Order of two Bloch levels at k = (0, 1/2, 0) in a monoclinic lattice with space group P2/c

A particle in the infinite continuum has H = −∇² + V, with

V = 0.5 C₁ − 0.5 C₂ − 0.4 C₃
C₁ = cos y
C₂ = cos x cos y
C₃ = sin(x − z) sin y

The coordinates are the phases bᵢ·r of the cell's reciprocal basis, so ∇² = ∂x² + 0.5∂x∂z + 1.25∂y² + 1.5∂z², with energies in units of ħ²b₁²/2m. Reciprocal vectors G = (h, j, l) have integer entries, and |G|² = h² + 0.5hl + 1.25j² + 1.5l².

At Bloch vector k = (0, 1/2, 0), sector A is even under (x, y, z) → (x, −y, z + π) and (−x, −y, −z). Sector B is odd under (−x, −y, −z) and (x, −y, z + π). Bound their lowest levels, E_A and E_B, and Δ = E_B − E_A.

Bounds are rounded outwards (lower ones down, upper ones up), and each term in a sum's upper bound is rounded up. Percentages, and bounds on Δ for this V, come from the printed numbers.

Term by term V ≥ −(0.5×1 + 0.5×1 + 0.4×1) = −1.4, and subdividing the cell proves V ≥ v = −1.08.

Sector A has symmetrized waves of kinetic energy 0.3125, 1.3125, 1.8125, …, of which six are needed.

function | kinetic energy t | mean square
f₁ = cos(y/2) | 0.3125 | 1/2
f₂ = cos x cos(y/2) | 1.3125 | 1/4
f₃ = sin(x − z) sin(y/2) | 2.3125 | 1/4
f₄ = cos(3y/2) | 2.8125 | 1/2
f₅ = cos x cos(3y/2) | 3.8125 | 1/4
f₆ = sin(x − z) sin(3y/2) | 4.8125 | 1/4

C₁f₁ = (1/2) f₁ + (1/2) f₄
C₂f₁ = (1/2) f₂ + (1/2) f₅
C₃f₁ = (1/2) f₃ + (1/2) f₆
Vf₁ = 0.25 f₁ − 0.25 f₂ − 0.2 f₃ + 0.25 f₄ − 0.25 f₅ − 0.2 f₆

So f₁ has energy θ = 0.3125 + 0.25 = 0.5625, and squared couplings (after normalization) w₂ = 0.25²/2 = 0.03125, w₃ = 0.2²/2 = 0.02, w₄ = 0.25² = 0.0625, w₅ = 0.25²/2 = 0.03125 and w₆ = 0.2²/2 = 0.02. W = V − v is nonnegative with mean 1.33 in f₁, so Cauchy–Schwarz gives W ≥ |Wf₁⟩⟨Wf₁|/⟨f₁, Wf₁⟩ (Aronszajn). This rank-one term lifts the lowest level of −∇² + v from −0.7675 to at least E, for any E between that and the next level, 0.2325, at which Σ w/(t + v − E) ≤ 1.33²/(E + 0.7675) − 1.33. At E = 0.16 the left side is 0.03125/0.0725 + 0.02/1.0725 + 0.0625/1.5725 + 0.03125/2.5725 + 0.02/3.5725 ≤ 0.432 + 0.019 + 0.040 + 0.013 + 0.006 = 0.510 and the right is at least 0.577, so E_A ≥ 0.16. V averages 0.25 in f₂, so f₁ + u f₂ has energy (0.5625 − 0.25 u + 0.78125 u²)/(1 + 0.5 u²), and u = 0.24 gives E_A ≤ 0.54.

Sector B starts at t = 0.3125, 1.3125, 1.8125, …, of which six are needed.

function | t | mean square
g₁ = sin(y/2) | 0.3125 | 1/2
g₂ = cos x sin(y/2) | 1.3125 | 1/4
g₃ = sin(x − z) cos(y/2) | 2.3125 | 1/4
g₄ = sin(3y/2) | 2.8125 | 1/2
g₅ = cos x sin(3y/2) | 3.8125 | 1/4
g₆ = sin(x − z) cos(3y/2) | 4.8125 | 1/4

C₁g₁ = −(1/2) g₁ + (1/2) g₄
C₂g₁ = −(1/2) g₂ + (1/2) g₅
C₃g₁ = (1/2) g₃ − (1/2) g₆
Vg₁ = −0.25 g₁ + 0.25 g₂ − 0.2 g₃ + 0.25 g₄ − 0.25 g₅ + 0.2 g₆

Here θ = 0.3125 − 0.25 = 0.0625, and w₂ = 0.25²/2 = 0.03125, w₃ = 0.2²/2 = 0.02, w₄ = 0.25² = 0.0625, w₅ = 0.25²/2 = 0.03125 and w₆ = 0.2²/2 = 0.02. Now W has mean 0.83, and E = −0.08 lies between −0.7675 and 0.2325. The sum is 0.03125/0.3125 + 0.02/1.3125 + 0.0625/1.8125 + 0.03125/2.8125 + 0.02/3.8125 ≤ 0.100 + 0.016 + 0.035 + 0.012 + 0.006 = 0.169, against 0.83²/0.6875 − 0.83 ≥ 0.172, so E_B ≥ −0.08. V averages −0.25 in g₂, so g₁ + u g₂ has energy (0.0625 + 0.25 u + 0.53125 u²)/(1 + 0.5 u²), and u = −0.24 gives E_B ≤ 0.04.

So far −0.62 ≤ Δ ≤ −0.12, which already puts B lower. Now let P project on a sector's n functions of least kinetic energy, listed above or not. Ritz's upper bound ignores the rest. Schur's lower bound keeps the couplings to them, but lowers V to −1.08 among them. Aronszajn's lowers W = V + 1.08 ≥ 0 to WP(PWP)⁻¹PW, and also bounds the second level, which Temple's inequality needs.

sector | n | Ritz (upper) | Schur | Aronszajn | Temple | (upper − best lower)/splitting | time
A | 1 | 0.57 | 0.14 | 0.16 | no bound | 81% | 5 ms
A | 3 | 0.532 | 0.453 | 0.459 | 0.381 | 14% | 5 ms
A | 7 | 0.4907 | 0.4857 | 0.4858 | 0.4710 | 0.97% | 5 ms
A | 16 | 0.48733 | 0.48687 | 0.48688 | 0.48393 | 0.089% | 6 ms
A | 38 | 0.48693764 | 0.48693663 | 0.48693664 | 0.48692142 | 0.00020% | 8 ms
B | 1 | 0.07 | −0.10 | −0.08 | −0.54 | 30% | 4 ms
B | 3 | 0.033 | −0.050 | −0.040 | −0.135 | 14% | 5 ms
B | 7 | −0.0137 | −0.0210 | −0.0207 | −0.0404 | 1.4% | 5 ms
B | 16 | −0.01898 | −0.01946 | −0.01944 | −0.02220 | 0.091% | 6 ms
B | 38 | −0.0193901 | −0.0193915 | −0.0193915 | −0.0194090 | 0.00028% | 8 ms

Hence −0.50632914 ≤ Δ ≤ −0.50632674, and B is lower. Among all the levels at this k (uncertified), E_A is band 2 and E_B is band 1.

First-order perturbation theory gives Δ = −0.5. Second order gives 0.5625 − 0.03125/1 − 0.02/2 − 0.0625/2.5 − 0.03125/3.5 − 0.02/4.5 ≈ 0.4829 for A, which is provably too low, by about 0.80% of |Δ|. For B it gives 0.0625 − 0.03125/1 − 0.02/2 − 0.0625/2.5 − 0.03125/3.5 − 0.02/4.5 ≈ −0.0171, which is provably too high, by about 0.45% of |Δ|.

With λV in place of V, second order predicts Δ ≈ −0.5 λ.

λ | predicted | certified Δ
−1 | 0.500 | [0.506, 0.507]
0.25 | −0.125 | [−0.126, −0.125]
0.5 | −0.250 | [−0.251, −0.250]
1 | −0.500 | [−0.507, −0.506]
2 | −1.00 | [−1.02, −1.01]
4 | −2.00 | [−1.30, −1.29]